Ising model on the stretched triangular lattice, with J₁, J₂, J₃, J₄, J₆ and h

The infinite stretched triangular lattice consists of the integer points (x, y) with x + y even, with metric R² = x² + 5y². Each site has a spin σ = ±1, and H = Σ J σᵢσⱼ − Σ h σᵢ, counting each pair once, with couplings labelled by symmetry class.

class | R² | example | pairs per site
1 | 4 | (0,0) to (2,0) | 1
2 | 6 | (0,0) to (1,1) | 2
3 | 14 | (0,0) to (3,1) | 2
4 | 16 | (0,0) to (4,0) | 1
6 | 24 | (0,0) to (2,2) | 2

Bound the ground-state energy per site, E₀, for (J₁, J₂, J₃, J₄, J₆, h) = (−3, −2, 1, 1, 2, 1), (6, −4, 2, 1, 1, 1), (3, 1, 1, 1, 1, 3), (5, 3, 2, −1, −1, 15), (3, 2, 1, 3, −1, 1) and (3, 1, 1, 1, −1, 5).

With spatial averages M = ⟨σ⟩ and C = ⟨σᵢσⱼ⟩, the energy per site is E = J₁C₁ + 2J₂C₂ + 2J₃C₃ + J₄C₄ + 2J₆C₆ − hM. An inequality that holds in every state of a small cluster can be averaged over all the cluster's symmetry images. That makes it a linear constraint on these moments in any configuration, periodic or not. Below, a, b, c, … are the values on a cluster's sites, in order, and brackets give the classes of their pairs. Each step adds a constraint that the last optimum violates, and minimizes E again. The steps were picked from a wider search, with the final certificate known.

For (−3, −2, 1, 1, 2, 1), E = −M − 3C₁ − 4C₂ + 2C₃ + C₄ + 4C₆. Term by term, E ≥ −15 at the moments (M, C₁, C₂, C₃, C₄, C₆) = (1, 1, 1, −1, −1, −1).
On the pair a (0,0), b (2,2) [in class 6], L₁ = ⟨(1−a)(1−b)⟩ = 1 − 2M + C₆ ≥ 0. It was −2 at the last optimum; now linear programming gives E ≥ −14 at (0, 1, 1, −1, −1, −1).
On the triangle a (−2,0), b (0,0), c (1,1) [ab in class 1; bc in 2; ac in 3], ⟨(a−b+c)²⟩ = 3 − 2C₁ − 2C₂ + 2C₃ ≥ 1, as the sum is odd, so L₂ = 1 − C₁ − C₂ + C₃ ≥ 0. It was −2; now E ≥ −10 at (0, 1, 1, 1, −1, −1).
On (1,−1), (0,0), (3,1) [ab in 2; bc in 3; ac in 6], (a−b+c)² ≥ 1 gives L₃ = 1 − C₂ − C₃ + C₆ ≥ 0. It was −2; now E ≥ −8 at (0, 1, 0, 0, −1, −1).
On (−2,0), (2,0), (0,2) [ab in 4; ac, bc in 6], (a+b+c)² ≥ 1 gives L₄ = 1 + C₄ + 2C₆ ≥ 0. It was −2; now E ≥ −6 at (0, 1, 0, 0, 1, −1).
The certificate is E + 6 = (1/2)L₁ + 3L₂ + L₃ + L₄ + (1/2)(1 + C₆), in which no term is negative. From above, a search of periodic cells suggests σ = −1 only where y ≡ 0, 1 mod 4 (4-site cell). Per cell 0 of 4, 4 of 8, 4 of 8, 0 of 4 and 8 of 8 pairs are antiparallel, which matches the optimum, so E₀ = −6.
Relative to the ordering energy (a uniformly random configuration’s energy minus this one’s), 6, the gap went 150%, 133%, 67%, 33%, 0, and dropping one constraint reopens it to 17% (L₁), 100% (L₂), 33% (L₃) or 33% (L₄). For general couplings the multipliers are h/2 on L₁, J₃ − J₂ on L₂, −J₂ − J₃ on L₃, J₄ on L₄, J₂ − J₁ − J₃ on (1 − C₁) and (2J₂ + 2J₃ − 4J₄ + 4J₆ − h)/2 on (1 + C₆). Varying J₂ alone, the proof holds for −2 ≤ J₂ ≤ −1.

For (6, −4, 2, 1, 1, 1), E = −M + 6C₁ − 8C₂ + 4C₃ + C₄ + 2C₆. With L₁ to L₄, E ≥ −39/2 at (1/2, −1, 1, −1, −1, 0).
On (0,0), (3,1) [in class 3], L₅ = ⟨(1−a)(1−b)⟩ = 1 − 2M + C₃ ≥ 0. It was −1; now E ≥ −19 at (0, −1, 1, −1, −1, 0).
On (0,0), (2,0), (1,1) [ab in 1; ac, bc in 2], (a+b−c)² ≥ 1 gives L₆ = 1 + C₁ − 2C₂ ≥ 0. It was −2; now E ≥ −11 at (0, −1, 0, −1, −1, 0).
On (0,0), (4,0), (1,1) [ac in 2; bc in 3; ab in 4], (a+b+c)² ≥ 1 gives L₇ = 1 + C₂ + C₃ + C₄ ≥ 0. It was −1, but (0, −1, 0, −1, 0, −1/2) still reaches −11.
On the sites of L₃, (a+b+c)² ≥ 1 gives L₈ = 1 + C₂ + C₃ + C₆ ≥ 0. It was −1/2; now E ≥ −10 at (0, −1, 0, −1, 0, 0).
On the sites of L₂, (a+b+c)² ≥ 1 gives L₉ = 1 + C₁ + C₂ + C₃ ≥ 0. It was −1; now E ≥ −29/3 at (0, −1/3, 1/3, −1, −1/3, −1/3).
The certificate is E + 29/3 = L₄ + (1/2)L₅ + (14/3)L₆ + (4/3)L₉ + (13/6)(1 + C₃). Take σ = −1 only where x ≡ 0, 1, 2 mod 6 (6-site cell). Per cell 4 of 6, 4 of 12, 12 of 12, 4 of 6 and 8 of 12 pairs are antiparallel, which matches the optimum, so E₀ = −29/3.
Relative to the ordering energy, 29/3, the gap went 102%, 97%, 14%, 14%, 3.4%, 0, and dropping one constraint reopens it to 3.4% (L₅), 97% (L₆) or 3.4% (L₉). Dropping just L₄ costs nothing. The simpler choice of σ = −1 only where x ≡ 0, 1 mod 5 (5-site cell) has moments (1/5, −3/5, 1/5, −3/5, 1/5, −3/5), so the certificate's nonzero term is 1 + C₃ = 2/5, and it lies (13/6)·(2/5) = 13/15 above the lower bound.

For (3, 1, 1, 1, 1, 3), E = −3M + 3C₁ + 2C₂ + 2C₃ + C₄ + 2C₆. With L₁ to L₉, E ≥ −11/2 at (1/2, −1, −1, 1, −1, 0).
On (−2,0), (0,0), (2,0) [ab, bc in 1; ac in 4], (a+b+c)² ≥ 1 gives L₁₀ = 1 + 2C₁ + C₄ ≥ 0. It was −2; now E ≥ −13/3 at (1/3, −1/3, −1, 1/3, −1/3, −1/3).
On (0,0), (1,1), (2,2) [ab, bc in 2; ac in 6], (a+b+c)² ≥ 1 gives L₁₁ = 1 + 2C₂ + C₆ ≥ 0. It was −4/3, but (1/3, −1/3, −1/3, −1/3, −1/3, −1/3) still reaches −13/3.
On a (−2,0), b (0,0), c (2,0), d (1,1) [ab, bc in 1; bd, cd in 2; ad in 3; ac in 4], ⟨(a+b+c+d−1)²⟩ = 5 − 8M + 4C₁ + 4C₂ + 2C₃ + 2C₄ ≥ 1, so L₁₂ = 2 − 4M + 2C₁ + 2C₂ + C₃ + C₄ ≥ 0. It was −4/3; now E ≥ −21/5 at (1/5, −3/5, 1/5, −3/5, 1/5, −3/5).
The certificate is E + 21/5 = (11/10)L₁ + (1/10)L₆ + (9/10)L₈ + (9/10)L₉ + (4/5)L₁₀ + (1/5)L₁₂. Take σ = −1 only where x ≡ 0, 1 mod 5 (5-site cell). Per cell 4 of 5, 4 of 10, 8 of 10, 2 of 5 and 8 of 10 pairs are antiparallel, which matches the optimum, so E₀ = −21/5.
Relative to the ordering energy, 21/5, the gap went 31%, 3.2%, 3.2%, 0, and dropping one constraint reopens it to 13% (L₁), 7.1% (L₉), 4.2% (L₁₀) or 3.2% (L₁₂). Dropping just L₆ or L₈ costs nothing. As C₆ = −3/5 + (4/5)L₁ − (1/5)L₆ + (1/5)L₈ + (1/5)L₉ + (2/5)L₁₀ − (2/5)L₁₂, any configuration within ε of E₀ has −3/5 − 2ε ≤ C₆ ≤ −3/5 + (8/11)ε.

For (5, 3, 2, −1, −1, 15), E = −15M + 5C₁ + 6C₂ + 4C₃ − C₄ − 2C₆. With L₁ to L₁₂, E ≥ −15 at (1, 1, −1, 1, 1, 1).
On (0,0), (1,1) [in class 2], L₁₃ = ⟨(1−a)(1−b)⟩ = 1 − 2M + C₂ ≥ 0. It was −2; now E ≥ −13 at (3/5, −3/5, 1/5, 1/5, 1, 1).
On (0,0), (2,0) [in class 1], L₁₄ = ⟨(1−a)(1−b)⟩ = 1 − 2M + C₁ ≥ 0. It was −4/5, but (1/3, −1/3, −1/3, −1/3, 1, 1) still reaches −13.
On the parallelogram a (0,0), b (2,0), c (−1,1), d (1,1) [ab, cd in 1; ac, ad, bd in 2; bc in 3], ⟨(a+b+c+d−1)²⟩ = 5 − 8M + 4C₁ + 6C₂ + 2C₃ ≥ 1, so L₁₅ = 2 − 4M + 2C₁ + 3C₂ + C₃ ≥ 0. It was −4/3; now E ≥ −21/2 at (1/2, 0, 0, 0, 1, 1).
The certificate is E + 21/2 = (17/8)L₅ + (3/8)L₁₃ + (5/4)L₁₄ + (15/8)L₁₅ + (1 − C₄) + 2(1 − C₆). Take σ = −1 only at (0,0), with periods (4,0), (2,2) (4-site cell). Per cell 2 of 4, 4 of 8, 4 of 8, 0 of 4 and 0 of 8 pairs are antiparallel, which matches the optimum, so E₀ = −21/2.
Relative to the ordering energy, 21/2, the gap went 43%, 24%, 24%, 0, and dropping one constraint reopens it to 16% (L₅), 4.8% (L₁₃), 7.9% (L₁₄) or 24% (L₁₅). For general couplings the multipliers are (12J₃ + h − 2J₁ − 4J₂)/8 on L₅, (4J₂ + 3h − 6J₁ − 12J₃)/8 on L₁₃, (2J₁ − 4J₂ − 4J₃ + h)/4 on L₁₄, (2J₁ + 4J₂ + 4J₃ − h)/8 on L₁₅, −J₄ on (1 − C₄) and −2J₆ on (1 − C₆). Varying h alone, the proof holds for 14 ≤ h ≤ 30. Above 30 the structure is beaten by σ = +1 everywhere, with moments (1, 1, 1, 1, 1, 1).

For (3, 2, 1, 3, −1, 1), E = −M + 3C₁ + 4C₂ + 2C₃ + 3C₄ − 2C₆. With L₁ to L₁₅, E ≥ −7 at (0, 0, −1, 1, −1, 1).
On the sites of L₆, (a+b+c)² ≥ 1 gives L₁₆ = 1 + C₁ + 2C₂ ≥ 0. It was −1; now E ≥ −49/8 at (1/8, 0, −1/2, 1/2, −1, 1).
On (0,0), (4,0) [in class 4], L₁₇ = ⟨(1−a)(1−b)⟩ = 1 − 2M + C₄ ≥ 0. It was −1/4; now E ≥ −67/11 at (1/11, −1/11, −5/11, 3/11, −9/11, 1).
On the sites of L₄, (a+b−c)² ≥ 1 gives L₁₈ = 1 + C₄ − 2C₆ ≥ 0. It was −20/11; now E ≥ −14/3 at (0, −1/3, −1/3, −1/3, −1/3, 1/3).
On a (−2,0), b (0,0), c (2,0), d (−1,1), e (1,1) [ab, bc, de in 1; ad, bd, be, ce in 2; ae, cd in 3; ac in 4], ⟨(a+b+c+d+e)²⟩ = 5 + 6C₁ + 8C₂ + 4C₃ + 2C₄ ≥ 1, so L₁₉ = 2 + 3C₁ + 4C₂ + 2C₃ + C₄ ≥ 0. It was −4/3; now E ≥ −4 at (0, 0, −1/2, 1/2, −1, 0).
The certificate is E + 4 = (1/2)L₁₇ + L₁₈ + L₁₉ + (1/2)(1 + C₄). Take σ = −1 only where 3x − y ≡ 0, 2 mod 8 (4-site cell). Per cell 2 of 4, 6 of 8, 2 of 8, 4 of 4 and 4 of 8 pairs are antiparallel, which matches the optimum, so E₀ = −4.
Relative to the ordering energy, 4, the gap went 75%, 53%, 52%, 17%, 0, and dropping one constraint reopens it to 3.1% (L₁₇), 50% (L₁₈) or 17% (L₁₉). The simpler choice of σ = −1 only where x − y ≡ 0 mod 3 (3-site cell) has moments (1/3, −1/3, 1/3, −1/3, −1/3, 1/3), so the certificate's nonzero terms are L₁₉ = 4/3 and 1 + C₄ = 2/3, and it lies 4/3 + (1/2)·(2/3) = 5/3 above the lower bound.

For (3, 1, 1, 1, −1, 5), E = −5M + 3C₁ + 2C₂ + 2C₃ + C₄ − 2C₆. With L₁ to L₁₉, E ≥ −23/5 at (1/5, −3/5, 1/5, −3/5, 1/5, 3/5).
On (0,0), (−3,1), (2,2) [ab in 3; ac in 6; bc in a further class 7, with R² = 30], (a+b−c)² ≥ 1 gives 1 + C₃ − C₆ − C₇ ≥ 0. On the parallelogram a (−2,0), b (0,0), c (1,1), d (3,1) [ab, cd in 1; bc in 2; ac, bd in 3; ad in 7], ⟨(a+b+c+d−1)²⟩ = 5 − 8M + 4C₁ + 2C₂ + 4C₃ + 2C₇ ≥ 1, so 2 − 4M + 2C₁ + C₂ + 2C₃ + C₇ ≥ 0. Adding these two cancels C₇ and leaves L₂₀ = 3 − 4M + 2C₁ + C₂ + 3C₃ − C₆ ≥ 0. It was −6/5; now E ≥ −4 at (4/17, −9/17, 1/17, −3/17, 1/17, 9/17).
The certificate is E + 4 = (1/4)L₁₀ + (1/2)L₁₄ + (1/2)L₁₅ + (3/4)L₁₈ + (1/2)L₂₀. Take σ = −1 only where x − y ≡ 0 mod 4 (2-site cell). Per cell 2 of 2, 2 of 4, 2 of 4, 0 of 2 and 0 of 4 pairs are antiparallel, and the moments are (0, −1, 0, 0, 1, 1), so E₀ = −4.
Relative to the ordering energy, 4, the gap went 15%, 0, and dropping one constraint reopens it to 1.5% (L₁₀), 3.8% (L₁₄), 6.3% (L₁₅), 19% (L₁₈) or 15% (L₂₀). The simpler choice of σ = +1 everywhere has moments (1, 1, 1, 1, 1, 1), so the certificate's nonzero terms are L₁₀ = 4, L₁₅ = 4 and L₂₀ = 4, and it lies (1/4)·4 + (1/2)·4 + (1/2)·4 = 5 above the lower bound.

The searches whose results were kept took 0.6 s.